Is the CCSD density matrix that of any state? SBO⁻ with B–O at 2.1 Å, (12e, 10o)

The model geometry is linear, with these bond lengths in Å: B–O 1.24; B–S 1.71. From there B–O is set to 2.1 Å, the pieces moving rigidly. H is the Coulomb Hamiltonian of 12 electrons in the 10 natural orbitals of a ¹A₁ CASSCF/cc-pVDZ solution, with 9 inner orbitals (7 a₁, 1 b₁, 1 b₂) kept full. This finite model is defined by its integrals in double precision, and its lower bounds say nothing about the continuum.

Orbitals (C2v labels; main atomic weights):
1 (b₁), 2 (b₂): π(B–S); S 3p 82%, B 2p 18%
3 (a₁): σ(B–S); S 3p 62%, B 2s 26%
4 (b₁), 5 (b₂): O 2pπ
6 (a₁): σ(B–O); O 2p 52%, B 2p 24%
7 (a₁): σ*(B–O); O 2p 47%, B 2s 30%
8 (b₁), 9 (b₂): π*(B–O, B–S); B 2p 67%, S 3p 15%, non-valence 10%
10 (a₁): σ*(B–S); B 2p 31%, S 3p 29%, B 2s 14%, non-valence 13%

The determinant Φ with occupations |2222220000⟩ lies at −496.9342 hartree. E is H's lowest singlet eigenvalue, in millihartree (mEh) from there, and −E will be called the correlation energy. Which positivity conditions do the CCSD moments break, and does that take the CCSD energy below E?

Energy bounds are rounded outwards (lower ones down, upper ones up), and the Hartree–Fock, MP2, CCSD and CCSD(T) energies towards E. The bounds' gaps, and the percentages that follow, come from the printed numbers.

⟨H⟩ is linear in the one- and two-electron density matrices (the moments), so its minimum under conditions that every state obeys is a lower bound, here certified in interval arithmetic. The minimizing moments are called the optimum. With annihilators a, occupations n = a†a and their total N, ⟨B†B⟩ ≥ 0 for any linear combination B of monomials aa (D), a†a† (Q) or a†a (G). For aaa (T1) or a†aa (T2), the three-electron terms cancel in ⟨B†B + BB†⟩ ≥ 0. The moments are spin-invariant, and obey the sum rules ⟨X(N − 12)⟩ = ⟨XS_z⟩ = 0 for X = 1 or a†a.

Full CI (3,588 ¹A₁ functions) gives a state Ψ with the leading weights |2222220000⟩ 0.845, |2222202000⟩ 0.035, |2221211100⟩ 0.023, |2222111010⟩ 0.023, |2221120110⟩ 0.012, |2220220200⟩ 0.0056. Ψ proves E ≤ −180.78 and is numerically exact, so a lower bound's gap to that is its own slack. MP2, CCSD (iterated from the CISD amplitudes) and CCSD(T) are floating-point values for the same H, on the restricted Hartree–Fock solution that Φ relaxes to. Its HOMO–LUMO gap is 0.58 hartree. In mEh from Φ, it lies at −27.65, MP2 at −129.87, CCSD at −171.17 and CCSD(T) at −179.25.

The CCSD moments are symmetrized matrix elements between its left (Λ) and right states. They obey the sum rules and give its energy, but since the two states differ, squares need not be positive. Like the optima, they are uncertified. In this selection, n with no arrow counts both spins, and S is an orbital's spin.
rounded mean of | Ψ | CCSD | DQG+T1+T2 | DQG
n₁, n₂ | 1.983 | 1.987 | 1.982 | 1.969
n₃ | 1.976 | 1.978 | 1.974 | 1.965
n₄, n₅ | 1.934 | 1.955 | 1.927 | 1.914
n₆ | 1.854 | 1.872 | 1.848 | 1.828
n₇ | 0.153 | 0.136 | 0.160 | 0.212
n₈, n₉ | 0.081 | 0.056 | 0.088 | 0.099
n₁₀ | 0.021 | 0.020 | 0.022 | 0.032
a†₇↑a†₇↓a₆↓a₆↑ | −0.190 | −0.176 | −0.191 | −0.218
a†₈↑a†₈↓a₄↓a₄↑ | −0.077 | −0.060 | −0.079 | −0.101
a†₁₀↑a†₁₀↓a₃↓a₃↑ | −0.058 | −0.058 | −0.060 | −0.086
S₆·S₇ | −0.029 | −0.031 | −0.027 | −0.022
S₄·S₈ | −0.027 | −0.021 | −0.030 | −0.027

An eigenvalue is the least value of a condition's mean square over B with coefficients of norm 1. For the CCSD moments:
condition | eigenvalue | its operator B
D | −0.00068 | 0.71 a₉↓a₈↑ + 0.71 a₉↑a₈↓ + …
Q | −0.00099 | 0.52 a†₅↑a†₆↓ + 0.52 a†₅↓a†₆↑ − 0.41 a†₅↑a†₇↓ − 0.41 a†₅↓a†₇↑ + 0.22 a†₆↑a†₉↓ + …
G | −0.0040 | 0.42 a†₄↑a₈↑ + 0.42 a†₄↓a₈↓ − 0.42 a†₅↑a₉↑ − 0.42 a†₅↓a₉↓ − 0.34 a†₆↑a₇↑ + …
T1 | −0.0013 | 0.59 a₉↑a₈↑a₆↑ + 0.55 a₉↑a₇↑a₄↑ + 0.55 a₈↑a₇↑a₅↑ + …
T2 | −0.0054 | 0.28 n₇↑a₆↑ − 0.26 a†₄↑a₈↑a₆↑ + 0.26 a†₅↑a₉↑a₆↑ − 0.21 a†₄↓a₈↓a₆↑ + 0.21 a†₅↓a₉↓a₆↑ + …

CCSD violates D, for example on orbitals 1, 2 [π(B–S)], 4, 5 [O 2pπ] and 8, 9 [π*(B–O, B–S)]. Take B₁ = a₂↑a₁↑, B₂ = a₅↑a₄↑ and B₃ = a₉↑a₈↑.
rounded mean of | Ψ | CCSD
B₁†B₁ = n₁↑n₂↑ | 0.9840 | 0.9873
B₂†B₂ = n₄↑n₅↑ | 0.9387 | 0.9557
B₃†B₃ = n₈↑n₉↑ | 0.0069 | 0.0018
B₁†B₂ = a†₁↑a†₂↑a₅↑a₄↑ | 0.0012 | 0.0009
B₁†B₃ = a†₁↑a†₂↑a₉↑a₈↑ | 0.0265 | 0.0238
B₂†B₃ = a†₄↑a†₅↑a₉↑a₈↑ | 0.0501 | 0.0400
For B = B₁ + B₂ − 27B₃, the last column gives ⟨B†B⟩ = 0.9873 + 0.9557 + 729×0.0018 + 2×0.0009 − 54×0.0238 − 54×0.0400 = −0.1882, against 2.8188 in Ψ.

CCSD violates Q, for example on orbitals 4, 5 [O 2pπ] and 8, 9 [π*(B–O, B–S)]. Take B₁ = a†₈↑a†₉↑ and B₂ = a†₄↑a†₅↑.
rounded mean of | Ψ | CCSD
B₁†B₁ = (1−n₈↑)(1−n₉↑) = 1 − n₈↑ − n₉↑ + n₈↑n₉↑ | 0.9258 | 0.9458
B₂†B₂ = (1−n₄↑)(1−n₅↑) = 1 − n₄↑ − n₅↑ + n₄↑n₅↑ | 0.0050 | 0.0012
B₁†B₂ = a₉↑a₈↑a†₄↑a†₅↑ = a†₄↑a†₅↑a₉↑a₈↑ | 0.0501 | 0.0400
In the last column the cross term's size exceeds the Cauchy–Schwarz limit √(0.9458×0.0012) = 0.0337. For B = B₁ − 18B₂, ⟨B†B⟩ = 0.9458 + 324×0.0012 − 36×0.0400 = −0.1054, against 0.7422 in Ψ.

CCSD violates G, for example on orbitals 4, 5 [O 2pπ] and 8, 9 [π*(B–O, B–S)]. Take B₁ = a†₈↑a₅↓ and B₂ = a†₄↑a₉↓.
rounded mean of | Ψ | CCSD
B₁†B₁ = n₅↓(1−n₈↑) = n₅↓ − n₅↓n₈↑ | 0.9332 | 0.9511
B₂†B₂ = (1−n₄↑)n₉↓ = n₉↓ − n₄↑n₉↓ | 0.0069 | 0.0019
B₁†B₂ = a†₅↓a₈↑a†₄↑a₉↓ = −a†₄↑a†₅↓a₉↓a₈↑ | −0.0613 | −0.0478
In the last column the cross term's size exceeds the Cauchy–Schwarz limit √(0.9511×0.0019) = 0.0425. For B = B₁ + 16B₂, ⟨B†B⟩ = 0.9511 + 256×0.0019 − 32×0.0478 = −0.0921, against 0.7380 in Ψ.

CCSD violates T1, for example on orbitals 1 [π(B–S)], 4 [O 2pπ], 6 [σ(B–O)], 7 [σ*(B–O)] and 8 [π*(B–O, B–S)]. Take B₁ = a₆↑a₄↑a₁↑, B₂ = a₇↑a₄↑a₁↑, B₃ = a₈↑a₆↑a₁↑ and B₄ = a₈↑a₇↑a₁↑ (braces are anticommutators).
rounded mean of | Ψ | CCSD
{B₁†, B₁} = n₁↑n₄↑n₆↑ + (1−n₁↑)(1−n₄↑)(1−n₆↑) = 1 − n₁↑ − n₄↑ − n₆↑ + n₁↑n₄↑ + n₁↑n₆↑ + n₄↑n₆↑ | 0.89321 | 0.90982
{B₂†, B₂} = n₁↑n₄↑n₇↑ + (1−n₁↑)(1−n₄↑)(1−n₇↑) | 0.06460 | 0.06013
{B₃†, B₃} = n₁↑n₆↑n₈↑ + (1−n₁↑)(1−n₆↑)(1−n₈↑) | 0.02318 | 0.01633
{B₄†, B₄} = n₁↑n₇↑n₈↑ + (1−n₁↑)(1−n₇↑)(1−n₈↑) | 0.00761 | 0.00365
{B₁†, B₂} = [n₁↑n₄↑ − (1−n₁↑)(1−n₄↑)]a†₆↑a₇↑ = −(1 − n₁↑ − n₄↑)a†₆↑a₇↑ | −0.00101 | −0.00173
{B₁†, B₃} = −[n₁↑n₆↑ − (1−n₁↑)(1−n₆↑)]a†₄↑a₈↑ = (1 − n₁↑ − n₆↑)a†₄↑a₈↑ | 0.00449 | 0.00907
{B₁†, B₄} = [n₁↑ + (1−n₁↑)]a†₄↑a†₆↑a₈↑a₇↑ = a†₄↑a†₆↑a₈↑a₇↑ | 0.05315 | 0.05545
{B₂†, B₃} = [n₁↑ + (1−n₁↑)]a†₄↑a†₇↑a₈↑a₆↑ = a†₄↑a†₇↑a₈↑a₆↑ | −0.03253 | −0.02970
{B₂†, B₄} = −[n₁↑n₇↑ − (1−n₁↑)(1−n₇↑)]a†₄↑a₈↑ = (1 − n₁↑ − n₇↑)a†₄↑a₈↑ | −0.00459 | −0.00101
{B₃†, B₄} = [n₁↑n₈↑ − (1−n₁↑)(1−n₈↑)]a†₆↑a₇↑ = −(1 − n₁↑ − n₈↑)a†₆↑a₇↑ | 0.00134 | −0.00002
For B = B₁ − 4B₂ − 7B₃ − 14B₄, the last column gives ⟨B†B + BB†⟩ = 0.90982 + 16×0.06013 + 49×0.01633 + 196×0.00365 + 8×0.00173 − 14×0.00907 − 28×0.05545 − 56×0.02970 − 112×0.00101 − 196×0.00002 = −0.05851, against 0.93809 in Ψ.

The lower bounds L are:
conditions | L | gap over −E | seconds
DQ | −1744.84 | 865% | 0.3
DQG | −208.82 | 16% | 0.4
DQG+T1 | −199.71 | 10% | 1.1
DQG+T1+T2 | −184.33 | 2.0% | 14
Each comes with an identity ⟨H⟩ − L = a sum of squares, which holds for any moments that obey the sum rules. Split by condition, the certificates found give, in mEh:
certificate | moments | D | Q | G | T1 | T2 | rounding | ⟨H⟩ − L
DQ | Ψ | 402.34 | 1161.71 | – | – | – | 0.01 | 1564.06
DQ | CCSD | 393.93 | 1179.75 | – | – | – | −0.01 | 1573.67
DQG | Ψ | 1.80 | 7.12 | 19.11 | – | – | 0.01 | 28.04
DQG | CCSD | 1.77 | 6.10 | 29.78 | – | – | 0.00 | 37.65
DQG+T1 | Ψ | 0.25 | 3.47 | 8.66 | 6.53 | – | 0.02 | 18.93
DQG+T1 | CCSD | 0.26 | 2.61 | 20.44 | 5.23 | – | 0.00 | 28.54
DQG+T1+T2 | Ψ | 0.00 | 0.24 | 0.61 | 0.00 | 2.70 | 0.00 | 3.55
DQG+T1+T2 | CCSD | 0.00 | 0.51 | 2.71 | 0.00 | 9.94 | 0.00 | 13.16

CCSD is at least 9.61 mEh above E (about 5.3% of −E), although no state has its moments. CCSD(T) is at least 1.53 mEh above E (about 0.85% of −E). MP2 is at least 50.91 mEh above E (about 28% of −E).